LiB⁷⁺ at a bond length of 0.2: bounding the mean distance from the nucleus of charge 5 from both sides by a moment bootstrap

An electron moves around two fixed nuclei on the z axis: A, of charge 5, at z = −0.1, and B, of charge 3, at z = 0.1. The boron nucleus is A, not B. The electron's distances are a from A and b from B. E is the ground-state energy. In atomic units, without the constant Coulomb energy between A and B,
  H = −∇²/2 + V, with V = −5/a − 3/b.
Take it as known from a trial state that E ≤ −25.3246. The trial state's other means are not bounds, however. The task is to bound the mean distance from the nucleus of charge 5 in the exact state, without a basis set.

The configurations are |a − b| ≤ 0.2 ≤ a + b. Let c = (a² + b² − 0.04)/(2ab), the cosine of the angle between the directions to A and B. The lowest state is unique and has no nodes, so it is a function of a and b. With Δ = ∇²,
  |∇a|² = 1, |∇b|² = 1, ∇a·∇b = c, Δa = 2/a, Δb = 2/b.
The quantity to bound is the mean of O = a. In the trial state, which comes from a large variational calculation, this mean is about 0.244 (computed).

Let ψ be the lowest state, ⟨X⟩ the mean of X with weight |ψ|², and g = ∇ ln ψ. For any function f, ⟨f(H − E)⟩ = 0, which after integrating by parts reads
  ⟨f|g|²/2 + f(V − E) − Δf/4⟩ = 0.
For any vector field Y, integrating by parts gives
  ⟨Y·g + div Y/2⟩ = 0,
where div(h∇v) = ∇h·∇v + hΔv. Here Y and ∇f must stay bounded near the charges, have no jumps, and grow at most like a power, so that no boundary term is left. The bootstrap keeps a few of these identities, forgets that they come from a wave function, and allows any probability distribution of the configuration and of g that satisfies them. The bound is the most extreme mean of any allowed distribution. An identity that this distribution already satisfies can't improve it alone. One that it violates may not either, if other distributions tie with it. To prove a bound, add the identities with multipliers, so that f and Y become sums. Completing the square in g gives
  ⟨f(V − E) − Δf/4 + div Y/2 − |Y|²/(2f)⟩ ≤ 0, provided that f ≥ 0.
As f ≥ 0, this stays true with E raised to −25.3246. Call the function in these brackets U. Then if O + U ≥ C everywhere, ⟨O⟩ ≥ C, and if O − U ≤ C everywhere, ⟨O⟩ ≤ C. “Proved” means that this was verified rigorously for all configurations by Bernstein subdivision. Proved bounds are rounded outwards. Limits are for ε → 0⁺, and a vanishing probability can still add to a mean that is large there. The distributions are rounded, so they meet even the kept identities only to within about 3% of their terms.

Each round scans a list of 28 simple identities (27 for the upper bound) for single additions, taking each f with its matching Y. It also looks for groups, by adding all the identities up to some degree and, if they gain, dropping the least useful in turn. It sets aside additions that gain too little, are numerically doubtful, or would bring more than 6 new identities or 14 in all. Of the rest it keeps the one with the largest estimate of ln(old gap/new gap)/(n + 1), even if another has a better bound. Here n is the number of identities added, and the gap is to the trial state's mean of O. Any other additions shown are picked afterwards, and only if their bounds are worse and don't nearly tie. The tests on the distributions also come afterwards, and play no part in the choice.

First the lower bound. Start with (1), (2) and (3):
  (1) f = 1: ⟨|g|²⟩/2 − 5⟨1/a⟩ − 3⟨1/b⟩ − E = 0.
  (2) Y = ∇a: ⟨∇a·g⟩ + ⟨1/a⟩ = 0.
  (3) Y = ∇b: ⟨∇b·g⟩ + ⟨1/b⟩ = 0.
With f = 0.002 and Y = 0.02∇a + 0.006∇b, ⟨O⟩ ≥ 0.081 is proved.

Round 1. Some of the candidate identities:
  (4) f = b: ⟨b|g|²⟩/2 − ⟨1/b⟩/2 − 3 − 5⟨b/a⟩ − E⟨b⟩ = 0.
  (5) f = a: ⟨a|g|²⟩/2 − ⟨1/a⟩/2 − 5 − 3⟨a/b⟩ − E⟨a⟩ = 0.
  (6) Y = b∇a: ⟨b∇a·g⟩ + ⟨b/a⟩ + ⟨c⟩/2 = 0.
  (7) Y = b∇b: ⟨b∇b·g⟩ + 3/2 = 0.
  (8) f = b²: ⟨b²|g|²⟩/2 − 3/2 − 5⟨b²/a⟩ − 3⟨b⟩ − E⟨b²⟩ = 0.
  (9) Y = b²∇a: ⟨b²∇a·g⟩ + ⟨b²/a⟩ + ⟨bc⟩ = 0.
  (10) Y = b²∇b: ⟨b²∇b·g⟩ + 2⟨b⟩ = 0.
  (11) Y = a∇a: ⟨a∇a·g⟩ + 3/2 = 0.
  (12) Y = a∇b: ⟨a∇b·g⟩ + ⟨a/b⟩ + ⟨c⟩/2 = 0.
  (13) f = a²: ⟨a²|g|²⟩/2 − 3/2 − 3⟨a²/b⟩ − 5⟨a⟩ − E⟨a²⟩ = 0.
  (14) Y = a²∇a: ⟨a²∇a·g⟩ + 2⟨a⟩ = 0.
  (15) Y = a²∇b: ⟨a²∇b·g⟩ + ⟨a²/b⟩ + ⟨ac⟩ = 0.
Adding identities to those kept so far would give (computed):
  (4), (6) and (7): ⟨O⟩ ≥ 0.187
  (8), (9) and (10): ⟨O⟩ ≥ 0.134
  (4), (5) and (6): ⟨O⟩ ≥ 0.191
  (5), (11) and (12): ⟨O⟩ ≥ 0.143
  (13), (14) and (15): ⟨O⟩ ≥ 0.120
Keep (4), (5) and (6). Leaving one of them out would give, for example (computed):
  (4) and (5) alone: ⟨O⟩ ≥ 0.108
  (4) and (6) alone: ⟨O⟩ ≥ 0.157
With f = 0.0117 − 0.0115a + 0.0384b and Y = (0.035 + 0.3b)∇a + 0.052∇b, ⟨O⟩ ≥ 0.189 is proved.
The allowed distribution with the smallest ⟨O⟩ is about this one (computed), which no wave function has:
  probability 0.51 at a = 0.129, b = 0.329 (on the axis, on the side of A), with g = −5.85∇a − 2.28∇b
  probability 0.28 at a = 0.289, b = 0.089 (on the axis, on the side of B), with g = −5.23∇a − 4.41∇b
  probability 0.21 at a = 0.095, b = 0.105 (between A and B, on the side of A), with g = −4.54∇a − 3.55∇b
  probability 0.024ε at a = 1/ε + 0.2, b = 1/ε (far away, on the axis, on the side of B), with g = −11.2∇a

Round 2. Some of the candidate identities, tested on this distribution with E = −25.3246:
  (11) as above.
    Here the left side is −1.60 + 1.50 ≈ −0.10.
  (13) as above.
    Here the left side tends to +∞.
  (15) as above.
    Here the left side tends to −∞.
  (8) as above.
    Here the left side tends to +∞.
  (9) as above.
    Here the left side tends to −∞.
  (10) as above.
    Here the left side tends to −∞.
  (12) as above.
    Here the left side is −1.56 + 1.30 + 0.29 ≈ 0.03.
  (14) as above.
    Here the left side tends to −∞.
Adding identities to those kept so far would give (computed):
  (11): ⟨O⟩ ≥ 0.194
  (8), (9) and (10): ⟨O⟩ ≥ 0.205
  (12): no gain (meaning under about 1% of what is left to gain)
  (13), (14) and (15): ⟨O⟩ ≥ 0.209
Keep (13), (14) and (15). Leaving one of them out would give, for example (computed):
  (13) and (15) alone: ⟨O⟩ ≥ 0.201
  (13) and (14) alone: ⟨O⟩ ≥ 0.200
With f = 0.016 − 0.027a + 0.0267b + 0.008a² and Y = (0.06 + 0.17b − 0.25a²)∇a + (0.041 + 0.2a²)∇b, ⟨O⟩ ≥ 0.208 is proved.
The allowed distribution with the smallest ⟨O⟩ is about this one (computed), which no wave function has:
  probability 0.32 at a = 0.236, b = 0.436 (on the axis, on the side of A), with g = −5.54∇a − 2.4∇b
  probability 0.3 at a = 0.164, b = 0.077 (on the side of B), with g = −4.79∇a − 3.35∇b
  probability 0.2 at a = 0.37, b = 0.23 (on the side of B), with g = −4.9∇a − 5.16∇b
  probability 0.18 at a = 0.059, b = 0.259 (on the axis, on the side of A), with g = −4.83∇a − 1.95∇b

Round 3. Some of the candidate identities, tested on this distribution with E = −25.3246:
  (11) as above.
    Here the left side is −1.56 + 1.50 ≈ −0.06.
  (12) as above.
    Here the left side is −1.47 + 1.17 + 0.30 ≈ 0.00.
  (9) as above.
    Here the left side is −0.672 + 0.502 + 0.220 ≈ 0.050.
  (7) as above.
    Here the left side is −1.91 + 1.50 ≈ −0.41.
Adding identities to those kept so far would give (computed):
  (11): ⟨O⟩ ≥ 0.213
  (12): no gain
  (9): ⟨O⟩ ≥ 0.210
  (7): ⟨O⟩ ≥ 0.221
  (7) and (11): ⟨O⟩ ≥ 0.229
Keep (7) and (11). With f = 0.03818 − 0.077a + 0.0114b + 0.03a² and Y = (0.13 − 0.27a + 0.175b + 0.06a²)∇a + (0.0812 − 0.09b − 0.05a²)∇b, ⟨O⟩ ≥ 0.2286 is proved.
The allowed distribution with the smallest ⟨O⟩ is about this one (computed), which no wave function has:
  probability 0.339 at a = 0.224, b = 0.114 (on the side of B), with g = −3.9∇a − 2.88∇b
  probability 0.32 at a = 0.12, b = 0.222 (on the side of A), with g = −4.3∇a − 1.9∇b
  probability 0.29 at a = 0.386, b = 0.448 (on the side of A), with g = −6.27∇a − 1.9∇b
  probability 0.051 at a = 0.046, b = 0.246 (on the axis, on the side of A), with g = −4.29∇a − 1.57∇b

Round 4. Some of the candidate identities, tested on this distribution with E = −25.3246:
  (16) f = a³: ⟨a³|g|²⟩/2 − 3⟨a⟩ − 3⟨a³/b⟩ − 5⟨a²⟩ − E⟨a³⟩ = 0.
    Here the left side is 0.608 − 0.686 − 0.219 − 0.325 + 0.533 ≈ −0.089.
  (17) Y = a³∇a: ⟨a³∇a·g⟩ + 5⟨a²⟩/2 = 0.
    Here the left side is −0.156 + 0.162 ≈ 0.006.
  (9) as above.
    Here the left side is −0.586 + 0.369 + 0.178 ≈ −0.039.
  (12) as above.
    Here the left side is −1.35 + 1.10 + 0.30 ≈ 0.05.
  (18) Y = ab∇b: ⟨ab∇b·g⟩ + 3⟨a⟩/2 + ⟨bc⟩/2 = 0.
    Here the left side is −0.453 + 0.343 + 0.089 ≈ −0.021.
  (8) as above.
    Here the left side is 2.23 − 1.50 − 1.84 − 0.76 + 2.06 ≈ 0.19.
  (10) as above.
    Here the left side is −0.536 + 0.504 ≈ −0.032.
Adding identities to those kept so far would give (computed):
  (9): ⟨O⟩ ≥ 0.2300
  (12): ⟨O⟩ ≥ 0.2304
  (12), (16) and (17): ⟨O⟩ ≥ 0.2345
  (18): ⟨O⟩ ≥ 0.2303
  (8), (9) and (10): ⟨O⟩ ≥ 0.2321
Keep (12), (16) and (17). Leaving one of them out would give, for example (computed):
  (16) and (17) alone: no gain
  (12) and (16) alone: ⟨O⟩ ≥ 0.2304
With f = 0.0476 − 0.006a + 0.0257b − 0.21a² + 0.17a³ and Y = (0.2097 − 0.2a + 0.27b − 1.05a² + 1.2a³)∇a + (0.098 + 0.25a − 0.1b − 0.4a²)∇b, ⟨O⟩ ≥ 0.2341 is proved.

Now the upper bound. Start with (1), (2) and (3).
No bound is found with these alone, so the search first adds (13), (14) and (15).
With f = 0.00186 + 0.1603a² and Y = (0.0094 + 0.66a²)∇a + (0.0057 + 0.48a²)∇b, ⟨O⟩ ≤ 0.2534 is proved.
The allowed distribution with the largest ⟨O⟩ is about this one (computed), which no wave function has:
  probability 0.524 at a = 0.303, b = 0.503 (on the axis, on the side of A), with g = −4.22∇a − 3∇b
  probability 0.24 at a = 0.12, b = 0.09 (on the side of B), with g = −4.54∇a − 3.03∇b
  probability 0.11 at a = 0.32, b = 0.12 (on the axis, on the side of B), with g = −4.21∇a − 3∇b
  probability 0.081 at a = 0.344, b = 0.144 (on the axis, on the side of B), with g = −4.2∇a − 3∇b
  probability 0.045 at a = 0.04, b = 0.24 (on the axis, on the side of A), with g = −4.94∇a − 3.06∇b
  probability 0.63ε at a = ε, b = 0.2 + ε (at A), with g = −5.05∇a − 3.06∇b

Round 1. Some of the candidate identities, tested on this distribution with E = −25.3246:
  (6) as above.
    Here the left side is −2.21 + 1.52 + 0.28 ≈ −0.41.
  (11) as above.
    Here the left side is −1.68 + 1.50 ≈ −0.18.
Adding identities to those kept so far would give (computed):
  (6): ⟨O⟩ ≤ 0.2507
  (11): ⟨O⟩ ≤ 0.2503
Keep (11). With f = 0.00225 + 0.1271a² and Y = (0.0113 − 0.03a + 0.524a²)∇a + (0.0069 + 0.38a²)∇b, ⟨O⟩ ≤ 0.2506 is proved.
The allowed distribution with the largest ⟨O⟩ is about this one (computed), which no wave function has:
  probability 0.465 at a = 0.29, b = 0.49 (on the axis, on the side of A), with g = −3.61∇a − 3∇b
  probability 0.32 at a = 0.147, b = 0.108 (on the side of B), with g = −3.65∇a − 3.02∇b
  probability 0.19 at a = 0.356, b = 0.156 (on the axis, on the side of B), with g = −3.65∇a − 3∇b
  probability 0.025 at a = 0.02, b = 0.22 (on the axis, on the side of A), with g = −4.74∇a − 3.06∇b
  probability 0.008ε² at a = 1/ε + 0.2, b = 1/ε (far away, on the axis, on the side of B), with g = −4.12∇a − 2.99∇b

Round 2. Some of the candidate identities, tested on this distribution with E = −25.3246:
  (7) as above.
    Here the left side is −1.82 + 1.50 ≈ −0.32.
  (5) as above.
    Here the left side is 4.87 − 2.78 − 5.00 − 3.44 + 6.33 ≈ −0.02.
  (12) as above.
    Here the left side is −1.45 + 1.15 + 0.31 ≈ 0.01.
  (6) as above.
    Here the left side is −1.85 + 1.38 + 0.31 ≈ −0.16.
Adding identities to those kept so far would give (computed):
  (5), (7) and (12): ⟨O⟩ ≤ 0.2487
  (6): ⟨O⟩ ≤ 0.2501
  (12): no gain
Keep (5), (7) and (12). Leaving one of them out would give, for example (computed):
  (7) and (12) alone: ⟨O⟩ ≤ 0.2497
  (5) and (7) alone: ⟨O⟩ ≤ 0.2498
With f = 0.00463 + 0.02a + 0.0866a² and Y = (0.03318 + 0.03a + 0.256a²)∇a + (0.0087 + 0.07a − 0.015b + 0.34a²)∇b, ⟨O⟩ ≤ 0.249 is proved.
The allowed distribution with the largest ⟨O⟩ is about this one (computed), which no wave function has:
  probability 0.67 at a = 0.157, b = 0.204 (on the side of A), with g = −4.46∇a − 2.53∇b
  probability 0.17 at a = 0.46, b = 0.26 (on the axis, on the side of B), with g = −3.15∇a − 3.39∇b
  probability 0.16 at a = 0.42, b = 0.62 (on the axis, on the side of A), with g = −3.21∇a − 3.14∇b
  probability 0.79ε at a = 0.2 + ε, b = ε (at B), with g = −4.09∇a − 3∇b
  probability 0.74ε at a = ε, b = 0.2 + ε (at A), with g = −7.17∇a − 1.2∇b

Round 3. Some of the candidate identities, tested on this distribution with E = −25.3246:
  (4) as above.
    Here the left side is 5.37 − 2.49 − 3.00 − 6.75 + 7.09 ≈ 0.22.
  (9) as above.
    Here the left side is −0.619 + 0.379 + 0.199 ≈ −0.041.
  (19) f = ab: ⟨ab|g|²⟩/2 − ⟨a/b⟩/2 − ⟨b/a⟩/2 − 3⟨a⟩ − 5⟨b⟩ − ⟨c⟩/2 − E⟨ab⟩ = 0.
    Here the left side is 1.66 − 0.54 − 0.68 − 0.75 − 1.40 − 0.30 + 2.11 ≈ 0.10.
  (6) as above.
    Here the left side is −1.67 + 1.35 + 0.30 ≈ −0.02.
  (20) Y = ab∇a: ⟨ab∇a·g⟩ + 3⟨b⟩/2 + ⟨ac⟩/2 = 0.
    Here the left side is −0.516 + 0.420 + 0.094 ≈ −0.002.
  (10) as above.
    Here the left side is −0.587 + 0.560 ≈ −0.027.
Adding identities to those kept so far would give (computed):
  (6): no gain
  (4), (9), (19) and (20): ⟨O⟩ ≤ 0.2461
  (10): ⟨O⟩ ≤ 0.2486
  (4) and (6): ⟨O⟩ ≤ 0.2482
  (9): ⟨O⟩ ≤ 0.2486
Keep (4), (9), (19) and (20). Leaving one of them out would give, for example (computed):
  (4), (9) and (19) alone: ⟨O⟩ ≤ 0.2478
  (4), (9) and (20) alone: ⟨O⟩ ≤ 0.2465
With f = 0.009638 + 0.017a − 0.012b + 0.0922a² + 0.026ab and Y = (0.0515 − 0.04a + 0.317a² + 0.36ab − 0.1b²)∇a + (0.01576 + 0.11a − 0.049b + 0.24a²)∇b, ⟨O⟩ ≤ 0.2462 is proved.

Together, 0.2341 ≤ ⟨O⟩ ≤ 0.2462.